How small can Es²⁵⁺ be?

The einsteinium ion Es²⁵⁺ has 74 electrons and a fixed nucleus, with H = Σᵢ(−½∇ᵢ² − 99/rᵢ) + W (continuum, nonrelativistic, atomic units), where W sums 1/rᵢⱼ over 2701 pairs. What do bounds on energies prove about ⟨Σrᵢ⟩, ⟨Σrᵢ²⟩ and ⟨Σ1/rᵢ²⟩ in an exact ground state, of energy E?

Bounds are rounded outwards (lower ones down, upper ones up), as are the two percentages that pin ⟨Σ1/rᵢ²⟩. The gap and percentages come from the printed numbers.

The Hartree–Fock determinant [Xe] 4f¹⁴ 5d⁶ ⁵D gives E ≤ −30311. So for an observable A and any number t, a lower bound L on H + tA gives, in the ground state, t⟨A⟩ ≥ L − E ≥ L + 30311. Smearing the 74 electrons to Gaussians of width s lowers their repulsion, and their difference from a screening charge (charges q shaped like exp(−r²/a²)) has a positive Coulomb energy. Dropping that square gives Onsager's inequality W ≥ Σᵢu(rᵢ) − D, with u(r) = maxₛ[Σq erf(r/√(a² + s²))/r − 1/(√(2π)s)] and D = ΣΣqq′/√(π(a² + a′²)). That leaves independent electrons, whose lowest levels we add up. At t = 0, (q, a) = (3.3, 0.02), (13.2, 0.07), (33.1, 0.21), (24.1, 0.49) gives D ≤ 9847.77 (the unrounded sum of self-energies near 217, 993, 2081, 473 and cross terms near 675, 584, 183, 2227, 725, 1688). At a few radii, with one term for each Gaussian and the smeared electron's self-energy last, adding the terms as rounded:

r | best s | u(r) | screened charge 99 − ru
0.01 | 0.011 | 153 + 209 + 177 + 55 − 36 = 558 | 93.4
0.03 | 0.016 | 99 + 196 + 176 + 55 − 25 = 501 | 84.0
0.1 | 0.035 | 33.0 + 122.7 + 163.3 + 54.6 − 11.4 = 362.2 | 62.8
0.3 | 0.082 | 11.0 + 44.0 + 103.7 + 48.8 − 4.9 = 202.6 | 38.2
1 | 0.35 | 3.30 + 13.20 + 33.08 + 23.65 − 1.14 = 72.09 | 26.9

Lower bounds on the filled levels of −½∇² − 99/r + u are 1s² −4356.93, 2s² −793.31, 2p⁶ −772.16, 3s² −225.24, 3p⁶ −214.36, 3d¹⁰ −193.52, 4s² −77.36, 4p⁶ −72.08, 4d¹⁰ −62.05, 4f¹⁴ −48.10, 5s² −34.12, 5p⁶ −31.80, 5d⁶ −27.54, so E ≥ −20910.66 − 9847.77 ≥ −30759. That gap, 448 or 1.5% of the upper bound's size, gets divided by t, so t can't be small, while a large t distorts the atom.

The virial theorem puts the kinetic energy at T ≤ 30759. Hardy's inequality gives ⟨Σ1/rᵢ²⟩ ≤ 8T ≤ 246072. Filling oscillator shells, 2 × 1.5 + 6 × 2.5 + 12 × 3.5 + 20 × 4.5 + 30 × 5.5 + 4 × 6.5 = 341, gives ⟨Σrᵢ²⟩ ≥ 341²/2T ≥ 1.8. Filling hydrogenic ones gives ⟨Σ1/rᵢ⟩ ≤ 2√((2/2 + 8/8 + 18/18 + 32/32 + 14/50)T) ≤ 726, so ⟨Σrᵢ⟩ ≥ 74²/726 ≥ 7.5. Adding tA to the one-electron potential, and refitting the screening, gives, around the best t:

A | t | L | ⟨A⟩
Σ1/rᵢ² | −0.015 | −31601 | ≤ 86000
Σ1/rᵢ² | −0.03 | −32572 | ≤ 75367
Σ1/rᵢ² | −0.07 | −36230 | ≤ 84558
Σ1/rᵢ² | 0.02 | −29788 | ≥ 26150
Σ1/rᵢ² | 0.05 | −28568 | ≥ 34860
Σ1/rᵢ² | 0.1 | −26955 | ≥ 33560
Σrᵢ | 150 | −27853 | ≥ 16.3
Σrᵢ | 300 | −25293 | ≥ 16.7
Σrᵢ | 700 | −19482 | ≥ 15.4
Σrᵢ² | 150 | −29605 | ≥ 4.7
Σrᵢ² | 300 | −28711 | ≥ 5.3
Σrᵢ² | 700 | −26947 | ≥ 4.8

With the term 300r², (q, a) = (2.1, 0.016), (6.4, 0.046), (16.3, 0.11), (49, 0.27) gives D ≤ 11435.02 and, per electron, the lower bounds 1s² −4319.64, 2s² −758.01, 2p⁶ −736.75, 3s² −189.17, 3p⁶ −178.46, 3d¹⁰ −158.07, 4s² −28.82, 4p⁶ −23.99, 4d¹⁰ −15.27, 4f¹⁴ −4.54, 5s² 50.42, 5p⁶ 52.55, 5g⁶ 55.33, so H + tA ≥ −17275.32 − 11435.02 ≥ −28711. Hence ⟨Σrᵢ²⟩ ≥ (−28711 + 30311)/300 ≥ 5.3. Compared with t = 0, this filling has 6 more in 5g, with 6 fewer in 5d.

With the term 300r, (q, a) = (2.8, 0.018), (10.4, 0.059), (26.7, 0.16), (34.2, 0.29) gives D ≤ 12024.60 and, per electron, the lower bounds 1s² −4294.97, 2s² −724.34, 2p⁶ −704.86, 3s² −141.02, 3p⁶ −131.63, 3d¹⁰ −114.26, 4s² 33.95, 4p⁶ 38.18, 4d¹⁰ 45.55, 4f¹⁴ 54.10, 5s² 119.19, 5p⁶ 121.00, 5g⁶ 123.37, so H + tA ≥ −13267.72 − 12024.60 ≥ −25293. Hence ⟨Σrᵢ⟩ ≥ (−25293 + 30311)/300 ≥ 16.7.

The term −0.03/r² lowers the effective l of s states to √(¼ − 0.06) − ½ = −0.064. Then (q, a) = (3.1, 0.018), (12.7, 0.066), (31.9, 0.2), (25.9, 0.47) gives D ≤ 9962.62 and, per electron, the lower bounds 1s² −5035.06, 2s² −864.22, 2p⁶ −790.19, 3s² −241.35, 3p⁶ −218.07, 3d¹⁰ −194.82, 4s² −81.89, 4p⁶ −73.09, 4d¹⁰ −62.38, 4f¹⁴ −48.13, 5s² −35.56, 5p⁶ −32.12, 5d⁶ −27.65, so H + tA ≥ −22608.70 − 9962.62 ≥ −32572. Hence ⟨Σ1/rᵢ²⟩ ≤ (−32572 + 30311)/(−0.03) ≤ 75367.

For comparison, per electron in the determinant's (not canonical) orbitals:

subshell | ⟨1/r²⟩ | ⟨r⟩ | ⟨r²⟩
1s | 19418 | 0.0153 | 0.000311
2s | 2216 | 0.0637 | 0.00475
2p | 741 | 0.0536 | 0.00348
3s | 528 | 0.157 | 0.0282
3p | 177 | 0.149 | 0.0256
3d | 104 | 0.129 | 0.0192
4s | 150 | 0.330 | 0.122
4p | 50.1 | 0.328 | 0.121
4d | 28.5 | 0.321 | 0.118
4f | 18.0 | 0.301 | 0.105
5s | 45.7 | 0.636 | 0.449
5p | 15.3 | 0.651 | 0.471
5d | 8.39 | 0.680 | 0.519
sum over all 74 | 52243 | 22.3 | 10.9

So ⟨Σ1/rᵢ²⟩, of which 1s supplies 74%, is pinned between 66% and 145% of the determinant's value. The bound on ⟨Σrᵢ⟩ reaches 75% (from T alone, 34%), and that on ⟨Σrᵢ²⟩, of which 5d supplies 29%, reaches 49% (from T alone, 17%). Neither gets an upper bound, since for t < 0 the energy is unbounded below.